Gap of a valence-bond solid of spins 5/2 and 4

An infinite chain repeats the sites A, B, C, of spins 5/2, 5/2, 4. H = Σhᵢ has 4P(5) on AB, P(7/2) + P(9/2) + P(11/2) + P(13/2) on BC and 2P(7/2) + 2P(9/2) + 2P(11/2) + 2P(13/2) on CA, where P(J) projects two neighbours on total spin J. Bound the bulk gap Δ.

All bounds are rounded outwards (lower ones down, upper ones up). The percentage width comes from the printed bounds, as does the percentage after “at least”, which is rounded down.

The ground state Ω has n = 1, 4, 4 spin-½ singlets on AB, BC, CA, which caps J at 4, 5/2, 5/2, and is unique by the AKLT argument. With x = Sᵢ·Sᵢ₊₁:
AB: J = 0, 1, 2, 3, 4, 5 has x = −35/4, −31/4, −23/4, −11/4, 5/4, 25/4, so h = (4x + 35)(4x + 31)(4x + 23)(4x + 11)(4x − 5)/29030400
BC: J = 3/2, 5/2, 7/2, 9/2, 11/2, 13/2 has x = −25/2, −10, −13/2, −2, 7/2, 10, so h = −(2x + 25)(x + 10)(8x³ − 110x² + 391x − 1414)/453600
CA: J = 3/2, 5/2, 7/2, 9/2, 11/2, 13/2 has x = −25/2, −10, −13/2, −2, 7/2, 10, so h = −(2x + 25)(x + 10)(8x³ − 110x² + 391x − 1414)/226800

Upper bounds. The single mode ΣuᵢSᵢᶻΩ is orthogonal to Ω. Sᵢᶻ raises a bond's total spin J by at most 1, so the bond costs K|uᵢ − uᵢ₊₁|², with K the product of the top J's probability, the mean squared matrix element and the first penalty. Correlations are ⟨SᵢᶻSⱼᶻ⟩ = (Sᵢ+1)(Sⱼ+1)/3 times −n/(n+2) for each bond between.
bond | J: probability | squared element | K | −n/(n+2)
AB | 0: 1/15, 1: 14/75, 2: 4/15, 3: 7/25, 4: 1/5 | 4 → 5: 55/108 | 11/27 | −1/3
BC | 3/2: 2/3, 5/2: 1/3 | 5/2 → 7/2: 110/63 | 110/189 | −2/3
CA | 3/2: 2/3, 5/2: 1/3 | 5/2 → 7/2: 110/63 | 220/189 | −2/3
For uᵢ = (−1)ⁱ a cell has energy 1628/189 and squared norm 1151/23, so Δ ≤ 0.173. Multiplying uᵢ by 0, 1, 1 on A, B, C changes these to 737/189 and 2399/92, so Δ ≤ 0.150. Optimizing a plane wave that alters Ω's matrix-product tensors on 1, 2 sites (33, 181 parameters, 0.1 s) gives Δ ≤ 0.149, 0.120 at a phase per cell of π. On 1 site, waves with Sᶻ = 0, 1, 2 give 0.149, 0.149, 0.543.

On three sites the penalized spins of the two bonds overlap by 6j symbols. The lowest sectors of h₁ + h₂ with several states in which both bonds can be penalized:
sites | total spin | bond spins | overlaps | least nonzero level
ABC | 2 | 5 × 7/2,9/2 | [[√35/21,√7/42]] | (E − 1)(3E² − 15E + 11) = 0, E = (15 − √93)/6
ABC | 3 | 5 × 7/2,9/2,11/2 | [[2√26/21,5√286/462,1/√924]] | (E − 1)²(49E² − 245E + 143) = 0, E = (35 − √653)/14
ABC | 4 | 5 × 7/2,9/2,11/2,13/2 | [[10√2002/693,5√10010/1386,5√3003/2574,√286/1287]] | (E − 1)³(81E² − 405E + 143) = 0, E = (45 − √1453)/18
ABC | 5 | 5 × 7/2,9/2,11/2,13/2 | [[5√1001/231,5√55/66,5√429/429,1/√429]] | (E − 1)³(21E² − 105E + 13) = 0, E = 0.1270
BCA | 1 | 7/2 × 7/2 | [[10/21]] | 441E² − 1323E + 682 = 0, E = (63 − √1241)/42
BCA | 2 | 7/2,9/2 × 7/2,9/2 | [[2/3,4√5/21], [4√5/21,5/42]] | 4802E⁴ − 28812E³ + 54537E² − 33957E + 3630 = 0, E = 0.1336
BCA | 3 | 7/2,9/2,11/2 × 7/2,9/2,11/2 | [[1/21,46√11/231,√6006/231], [46√11/231,191/462,√546/231], [√6006/231,√546/231,1/66]] | 0.5877
BCA | 4 | 7/2,9/2,11/2,13/2 × 7/2,9/2,11/2,13/2 | [[−283/495,334√5/3465,131√6/495,8√7/99], [334√5/3465,907/1386,31√30/495,√35/99], [131√6/495,31√30/495,391/4290,2√42/1287], [8√7/99,√35/99,2√42/1287,1/1287]] | 0.9417
CAB | 2 | 7/2,9/2 × 5 | [[√35/21], [√7/42]] | (E − 2)(3E² − 18E + 22) = 0, E = (9 − √15)/3
CAB | 3 | 7/2,9/2,11/2 × 5 | [[2√26/21], [5√286/462], [1/√924]] | (E − 2)²(49E² − 294E + 286) = 0, E = (21 − √155)/7
CAB | 4 | 7/2,9/2,11/2,13/2 × 5 | [[10√2002/693], [5√10010/1386], [5√3003/2574], [√286/1287]] | (E − 2)³(81E² − 486E + 286) = 0, E = (27 − √443)/9
CAB | 5 | 7/2,9/2,11/2,13/2 × 5 | [[5√1001/231], [5√55/66], [5√429/429], [1/√429]] | (E − 2)³(21E² − 126E + 26) = 0, E = (63 − √3423)/21
Over all sectors, listed or not, the nonzero levels are at least 0.127 on ABC; 0.1335 on BCA; 0.2139 on CAB. As H² ≥ Σ(hᵢ + hᵢ₊₁)² − Σhᵢ², and h² is at most its largest weight times h, H² ≥ γH holds with γ, set by AB, equal to 0.2139 + 0.127 − 4, which is not positive.

Lower bounds. Let εₘ be the least nonzero level of m consecutive terms with open ends. Terms more than 1 apart commute, so their products are ≥ 0, and ‖h‖ ≤ 4. Squaring the block and adding its translates, as Knabe did, then gives Δ ≥ (mεₘ − 4)/(m − 1), which no length below makes positive. More flexibly, a semidefinite program makes Σᵢⱼhᵢhⱼ/(m − |i − j|) − γΣhᵢ/m + Y⊗1 − 1⊗Y ≥ 0 on the block, where Y acts on the excited states of m − 1 terms, within each total spin. Over all translates Y cancels and only distant products are missing, so H² ≥ γH and Δ ≥ γ.
m | largest matrix | εₘ ≥ | its total spin and sites | unknowns in Y | γ | seconds
2 | 6 | 0.1270 | 5, ABC | 9 | fails (≈ −1.5) | 0.1
3 | 33 | 0.1098 | 5/2, ABCA | 222 | fails (≈ −0.14) | 0.8
4 | 176 | 0.1164 | 5, ABCAB | 7163 | 0.0789 | 83

What mattered at m = 4. Each version of that inequality is limited by a worst block state (uncertified), whose products at distance 0, 1, … add up to about the best γ, in units of its energy. With Y = 0 it has 5, 38, 43, 14% of its energy on successive terms, whereas Y forces equal shares, on average over where the block starts.
version | % of its energy in the leading parts of h | products by distance | γ
Y = 0 | CA(7/2): 33, BC(7/2): 31, AB(5): 19, CA(9/2): 9, the rest: 8 | 1.999, −2.659, 0.301, 0.002 | none
no products beyond distance 1 | BC(7/2): 30, CA(7/2): 26, AB(5): 24, CA(9/2): 10, the rest: 10 | 2.077, −2.480 | none
full | BC(7/2): 50, CA(7/2): 26, AB(5): 13, BC(9/2): 6, the rest: 5 | 1.7126, −1.8673, 0.2217, 0.0120 | 0.0789

So 0.0789 ≤ Δ ≤ 0.120, a width of 34% of the upper bound. The bound from the best explicit u above is too high by at least 25%.